A dilute two-dimensional Bose gas with one repulsive step

Spinless bosons fill the plane, with ħ = mass = 1 and a pair potential v(r) that is 25 up to r = 1 and 0 beyond. We bound the ground-state energy per particle, e, in the thermodynamic limit, at the densities n = 0.005, n = 5×10⁻⁷, n = 10⁻¹⁹ and n = 2×10⁻³⁹.

Bounds on e are rounded outwards (lower ones down, upper ones up), and the gaps between them come from the printed numbers. Each k² is rounded down.

Solve ∇²f = vf outwards, with I₀(κr) and K₀(κr), κ = √v: κ = 5 gives f′/f = 4.467 at r = 1. Matching ln(r/a) gives the scattering length a = exp(−1/4.467) = 0.7994. Energies marked * are in units of the dilute limit, 2πn/|ln na²|.

Dyson's lemma. If −∇²f + vf = k²f has f > 0 and f′ ≥ 0 up to R, then integrating along rays in the other particles' Voronoi cells gives H ≥ k²X/2, where X counts the particles with a neighbour within R. The others form a packing, so their share is at most 2/(√3 nR²) (Thue), and e ≥ k²(1 − share)/2.

From above, take such an f with f′(b) just above 0, scaled to 1 from b on. Its product over pairs has e = (n/2)∫g(v − ½∇²ln f) (Jackson–Feenberg). The bracket is nonnegative, and as f ≤ 1 the pair distribution obeys g ≤ f²/(1 − h)², with h = n∫(1 − f²). So e ≤ e₂/(1 − h)², where e₂ = (n/2)∫(f′² + vf²).

Quantity | n = 0.005 | n = 5×10⁻⁷ | n = 10⁻¹⁹ | n = 2×10⁻³⁹
na² | 0.00320 | 3.20×10⁻⁷ | 6.39×10⁻²⁰ | 1.28×10⁻³⁹
R | 21 | 2100 | 4.7×10⁹ | 3.4×10¹⁹
k² | 0.00175 | 6.34×10⁻⁸ | 4.16×10⁻²¹ | 3.89×10⁻⁴¹
packed share | 0.5237 | 0.524 | 0.5227 | 0.4994
e* ≥ | 0.0762 | 0.0718 | 0.0698 | 0.0693
b | 6 | 600 | 1.5×10⁹ | 10¹⁹
h | 0.1431 | 0.04404 | 0.016748 | 0.00719
e₂* | 1.5608 | 1.16957 | 1.046829 | 1.02403
e* ≤ | 2.1257 | 1.2799 | 1.0828 | 1.0390

Cells (Lieb–Yngvason). In Neumann cells of side ℓ, keep a share η of the kinetic energy, with gap Δ = ηπ²/(2ℓ²), and turn the rest into UX, with U = (1 − η)k²/2. In the constant state |0⟩ of p particles, let q be the chance that a pair is within R, and q₀ ≤ 1 its value without walls. Then ⟨X⟩ ≥ x = p(q/q₀)(1 − (1 − q₀)^(p−1)), and counting pairs gives ⟨X²⟩/⟨X⟩ ≤ w = min(p, p(p − 1)q[2 + (p − 2)(4q₀ + (p − 3)q)]/x). Since X ≥ X|0⟩⟨0|X/⟨X⟩, the cell's energy Eₚ is at least the smaller root of E² − (Δ + Uw)E + ΔUx, and E₁ = 0. If Eₚ ≥ μp − c up to a p at which Eₚ ≥ μp, superadditivity extends that to all p, and e ≥ μ − c/(nℓ²). The tables show a few p, and their x, w and Eₚ* use unrounded inputs.

n = 0.005: ℓ = 20, R = 7.2, k² = 0.0249 and η = 0.69 give Δ* = 1.56, U* = 0.706 and q = 0.2911. Take μ* = 0.1675.
p | 2 | 3 | 4
x | 0.5823 | 1.391 | 2.264
w | 2.000 | 3.000 | 4.000
Eₚ* | 0.2340 | 0.4784 | 0.6708
Eₚ* − μ*p | −0.101 | −0.0241 | 0.0008
The worst of all p ≤ 4 is p = 1, so e* ≥ 0.1675 − 0.1675/2, which certifies 0.0837.

n = 5×10⁻⁷: ℓ = 2100, R = 640, k² = 8.19×10⁻⁷ and η = 0.61 give Δ* = 3.25, U* = 0.760 and q = 0.2206. Take μ* = 0.2409.
p | 2 | 4 | 6
x | 0.4412 | 1.950 | 3.728
w | 2.000 | 4.000 | 6.000
Eₚ* | 0.2407 | 0.8925 | 1.447
Eₚ* − μ*p | −0.2411 | −0.0711 | 0.0016
The worst of all p ≤ 6 is p = 2, so e* ≥ 0.2409 − 0.2411/2.205, which certifies 0.131.

n = 10⁻¹⁹: ℓ = 4.5×10⁹, R = 1.5×10⁹, k² = 4.31×10⁻²⁰ and η = 0.34 give Δ* = 5.83, U* = 1.00 and q = 0.2565. Take μ* = 0.4009.
p | 2 | 4 | 6
x | 0.5129 | 2.128 | 3.893
w | 2.000 | 4.000 | 6.000
Eₚ* | 0.4027 | 1.488 | 2.410
Eₚ* − μ*p | −0.3991 | −0.1156 | 0.0046
The worst of all p ≤ 6 is p = 1, so e* ≥ 0.4009 − 0.4009/2.025, which certifies 0.202.

n = 2×10⁻³⁹: ℓ = 3.2×10¹⁹, R = 1.1×10¹⁹, k² = 3.81×10⁻⁴⁰ and η = 0.22 give Δ* = 7.56, U* = 1.06 and q = 0.2699. Take μ* = 0.4739.
p | 2 | 4 | 6
x | 0.5398 | 2.185 | 3.933
w | 2.000 | 4.000 | 6.000
Eₚ* | 0.4692 | 1.739 | 2.844
Eₚ* − μ*p | −0.4786 | −0.1566 | 0.0006
The worst of all p ≤ 6 is p = 2, so e* ≥ 0.4739 − 0.4786/2.048, which certifies 0.240.

Result | n = 0.005 | n = 5×10⁻⁷ | n = 10⁻¹⁹ | n = 2×10⁻³⁹
e* ≥, cells reoptimized for Temple's Ux(Δ − Uw)/(Δ − Ux) | 0.0733 | 0.0873 | 0.173 | 0.223
best gap/upper bound | 96% | 90% | 81% | 77%